Rotating before bounding: seven Pauli strings on two qubits

Each site has a spin ½ with Pauli matrices X, Y, Z, and a string is a product of these. Enclose the lowest eigenvalue E₀ of
  (a) H = −3Z₁ − 2X₁X₂ − 2Y₁X₂ − 3X₁Z₂ + 3Z₁Z₂ − 2Z₁Y₂ − 3Y₁Y₂
  (b) H = 2Z₁ − 2X₁X₂ − 2Y₁X₂ − 2X₁Z₂ + 2Z₁Z₂ − Z₁Y₂ − 2Y₁Y₂
  (c) H = Z₁ − X₁X₂ + Y₁X₂ − X₁Z₂ − Z₁Z₂ − Z₁Y₂ + Y₁Y₂

Bounds, including intermediate ones, are rounded outwards (lower ones down, upper ones up). Percentages come from the rounded numbers as printed.

(a) A sum Σ aP of mutually anticommuting strings squares to Σ a², so it is at least −√(Σ a²). Splitting the terms into such groups,
  −3Z₁ − 2X₁X₂ − 3X₁Z₂ ≥ −√(9 + 4 + 9) = −√22
  −2Y₁X₂ − 3Y₁Y₂ ≥ −√(4 + 9) = −√13
  3Z₁Z₂ − 2Z₁Y₂ ≥ −√(9 + 4) = −√13
and E₀ ≥ −2√13 − √22 ≥ −11.9016.

A unitary U = exp(iθG/2) keeps the spectrum but changes this bound, so G and θ can be chosen to improve it. A string P that anticommutes with G becomes U†PU = cP + i·sPG, where c = cos θ and s = sin θ. G = Y₁ with c = 0.6, s = 0.8 sends
  −3Z₁ → −1.8Z₁ − 2.4X₁, −2X₁X₂ → −1.2X₁X₂ + 1.6Z₁X₂, −3X₁Z₂ → −1.8X₁Z₂ + 2.4Z₁Z₂, 3Z₁Z₂ → 1.8Z₁Z₂ + 2.4X₁Z₂, −2Z₁Y₂ → −1.2Z₁Y₂ − 1.6X₁Y₂
and gives H′ = −1.8Z₁ − 2.4X₁ − 1.2X₁X₂ + 1.6Z₁X₂ − 2Y₁X₂ + 0.6X₁Z₂ + 4.2Z₁Z₂ − 1.2Z₁Y₂ − 1.6X₁Y₂ − 3Y₁Y₂.
G = Z₁ with c = 0.6, s = −0.8 sends
  −2.4X₁ → −1.44X₁ + 1.92Y₁, −1.2X₁X₂ → −0.72X₁X₂ + 0.96Y₁X₂, −2Y₁X₂ → −1.2Y₁X₂ − 1.6X₁X₂, 0.6X₁Z₂ → 0.36X₁Z₂ − 0.48Y₁Z₂, −1.6X₁Y₂ → −0.96X₁Y₂ + 1.28Y₁Y₂, −3Y₁Y₂ → −1.8Y₁Y₂ − 2.4X₁Y₂
and gives H″ = −1.8Z₁ − 1.44X₁ + 1.92Y₁ − 2.32X₁X₂ − 0.24Y₁X₂ + 1.6Z₁X₂ + 0.36X₁Z₂ − 0.48Y₁Z₂ + 4.2Z₁Z₂ − 1.2Z₁Y₂ − 3.36X₁Y₂ − 0.52Y₁Y₂.

Grouping again,
  −1.44X₁ + 1.92Y₁ + 1.6Z₁X₂ + 4.2Z₁Z₂ − 1.2Z₁Y₂ ≥ −5.235
  −1.8Z₁ − 2.32X₁X₂ + 0.36X₁Z₂ − 3.36X₁Y₂ ≥ −4.477
  −0.24Y₁X₂ − 0.48Y₁Z₂ − 0.52Y₁Y₂ ≥ −0.748
so E₀ ≥ −10.46.

For an upper bound, use the original H and take the state (unnormalized, with Z = 1 on ↑):
  (1 − i)|↑↑⟩ + 7|↑↓⟩ + (4 + i)|↓↑⟩ − |↓↓⟩ on sites 1 and 2, with ⟨Z₁⟩ = 11/23, ⟨X₁X₂⟩ = 18/23, ⟨X₁Z₂⟩ = 20/69, ⟨Y₁X₂⟩ = ⟨Z₁Y₂⟩ = 4/23, ⟨Y₁Y₂⟩ = 58/69, ⟨Z₁Z₂⟩ = −21/23
This gives ⟨H⟩ = −3·(11/23) − 2·(18/23) − 2·(4/23) − 3·(20/69) + 3·(−21/23) − 2·(4/23) − 3·(58/69) = −226/23 ≤ −9.8260.

Hence −10.46 ≤ E₀ ≤ −9.8260, a gap of 6.5% of the trial energy's depth below the spectrum's mean (at 0). Numerically (uncertified) E₀ ≈ −9.8678, so the lower bound has 93% of the slack.

(b) Grouping the terms,
  2Z₁ − 2X₁X₂ − 2Y₁X₂ ≥ −√(4 + 4 + 4) = −2√3
  −2X₁Z₂ + 2Z₁Z₂ ≥ −√(4 + 4) = −2√2
  −Z₁Y₂ − 2Y₁Y₂ ≥ −√(1 + 4) = −√5
and E₀ ≥ −2√2 − 2√3 − √5 ≥ −8.5286.

G = Y₁ with c = 0.6, s = 0.8 sends
  2Z₁ → 1.2Z₁ + 1.6X₁, −2X₁X₂ → −1.2X₁X₂ + 1.6Z₁X₂, −2X₁Z₂ → −1.2X₁Z₂ + 1.6Z₁Z₂, 2Z₁Z₂ → 1.2Z₁Z₂ + 1.6X₁Z₂, −Z₁Y₂ → −0.6Z₁Y₂ − 0.8X₁Y₂
and gives H′ = 1.2Z₁ + 1.6X₁ − 1.2X₁X₂ + 1.6Z₁X₂ − 2Y₁X₂ + 0.4X₁Z₂ + 2.8Z₁Z₂ − 0.6Z₁Y₂ − 0.8X₁Y₂ − 2Y₁Y₂.
G = Z₁ with c = 0.6, s = −0.8 sends
  1.6X₁ → 0.96X₁ − 1.28Y₁, −1.2X₁X₂ → −0.72X₁X₂ + 0.96Y₁X₂, −2Y₁X₂ → −1.2Y₁X₂ − 1.6X₁X₂, 0.4X₁Z₂ → 0.24X₁Z₂ − 0.32Y₁Z₂, −0.8X₁Y₂ → −0.48X₁Y₂ + 0.64Y₁Y₂, −2Y₁Y₂ → −1.2Y₁Y₂ − 1.6X₁Y₂
and gives H″ = 1.2Z₁ + 0.96X₁ − 1.28Y₁ − 2.32X₁X₂ − 0.24Y₁X₂ + 1.6Z₁X₂ + 0.24X₁Z₂ − 0.32Y₁Z₂ + 2.8Z₁Z₂ − 0.6Z₁Y₂ − 2.08X₁Y₂ − 0.56Y₁Y₂.

Grouping again,
  0.96X₁ − 1.28Y₁ + 1.6Z₁X₂ + 2.8Z₁Z₂ − 0.6Z₁Y₂ ≥ −3.65
  1.2Z₁ − 2.32X₁X₂ + 0.24X₁Z₂ − 2.08X₁Y₂ ≥ −3.348
  −0.24Y₁X₂ − 0.32Y₁Z₂ − 0.56Y₁Y₂ ≥ −0.689
so E₀ ≥ −7.687.

For an upper bound, use the original H and take the state:
  |↑↑⟩ + (4 − 2i)|↑↓⟩ + 7|↓↑⟩ − |↓↓⟩ on sites 1 and 2, with ⟨Z₁⟩ = −29/71, ⟨X₁X₂⟩ = 54/71, ⟨X₁Z₂⟩ = 22/71, ⟨Y₁X₂⟩ = 28/71, ⟨Y₁Y₂⟩ = 58/71, ⟨Z₁Y₂⟩ = −4/71, ⟨Z₁Z₂⟩ = −67/71
This gives ⟨H⟩ = 2·(−29/71) − 2·(54/71) − 2·(28/71) − 2·(22/71) + 2·(−67/71) + 4/71 − 2·(58/71) = −512/71 ≤ −7.2112.

Hence −7.687 ≤ E₀ ≤ −7.2112, a gap of 6.6% of the trial energy's depth below the spectrum's mean (at 0). Numerically E₀ ≈ −7.2294, so the lower bound has 96% of the slack.

(c) Grouping the terms,
  Z₁ − X₁X₂ + Y₁X₂ ≥ −√(1 + 1 + 1) = −√3
  −X₁Z₂ − Z₁Z₂ ≥ −√(1 + 1) = −√2
  −Z₁Y₂ + Y₁Y₂ ≥ −√(1 + 1) = −√2
and E₀ ≥ −2√2 − √3 ≥ −4.5605.

G = Z₁ with c = 0.6, s = −0.8 sends
  −X₁X₂ → −0.6X₁X₂ + 0.8Y₁X₂, Y₁X₂ → 0.6Y₁X₂ + 0.8X₁X₂, −X₁Z₂ → −0.6X₁Z₂ + 0.8Y₁Z₂, Y₁Y₂ → 0.6Y₁Y₂ + 0.8X₁Y₂
and gives H′ = Z₁ + 0.2X₁X₂ + 1.4Y₁X₂ − 0.6X₁Z₂ + 0.8Y₁Z₂ − Z₁Z₂ − Z₁Y₂ + 0.6Y₁Y₂ + 0.8X₁Y₂.
G = X₁ with c = 0.6, s = −0.8 sends
  Z₁ → 0.6Z₁ + 0.8Y₁, 1.4Y₁X₂ → 0.84Y₁X₂ − 1.12Z₁X₂, 0.8Y₁Z₂ → 0.48Y₁Z₂ − 0.64Z₁Z₂, −Z₁Z₂ → −0.6Z₁Z₂ − 0.8Y₁Z₂, −Z₁Y₂ → −0.6Z₁Y₂ − 0.8Y₁Y₂, 0.6Y₁Y₂ → 0.36Y₁Y₂ − 0.48Z₁Y₂
and gives H″ = 0.6Z₁ + 0.8Y₁ + 0.2X₁X₂ + 0.84Y₁X₂ − 1.12Z₁X₂ − 0.6X₁Z₂ − 0.32Y₁Z₂ − 1.24Z₁Z₂ − 1.08Z₁Y₂ − 0.44Y₁Y₂ + 0.8X₁Y₂.

Grouping again,
  0.6Z₁ + 0.2X₁X₂ − 0.6X₁Z₂ + 0.8X₁Y₂ ≥ −1.184
  0.8Y₁ − 1.12Z₁X₂ − 1.24Z₁Z₂ − 1.08Z₁Y₂ ≥ −2.145
  0.84Y₁X₂ − 0.32Y₁Z₂ − 0.44Y₁Y₂ ≥ −1.001
so E₀ ≥ −4.33.

For an upper bound, use the original H and take the state:
  (4 + 3i)|↑↑⟩ + (−2 + i)|↑↓⟩ + (1 + 3i)|↓↑⟩ + 7|↓↓⟩ on sites 1 and 2, with ⟨Z₁⟩ = −29/89, ⟨X₁X₂⟩ = 58/89, ⟨X₁Z₂⟩ = 54/89, ⟨Y₁X₂⟩ = −56/89, ⟨Y₁Y₂⟩ = −54/89, ⟨Z₁Y₂⟩ = 62/89, ⟨Z₁Z₂⟩ = 59/89
This gives ⟨H⟩ = −29/89 − 58/89 − 56/89 − 54/89 − 59/89 − 62/89 − 54/89 = −372/89 ≤ −4.1797.

Hence −4.33 ≤ E₀ ≤ −4.1797, a gap of 3.6% of the trial energy's depth below the spectrum's mean (at 0). Numerically E₀ ≈ −4.1876, so the lower bound has 95% of the slack.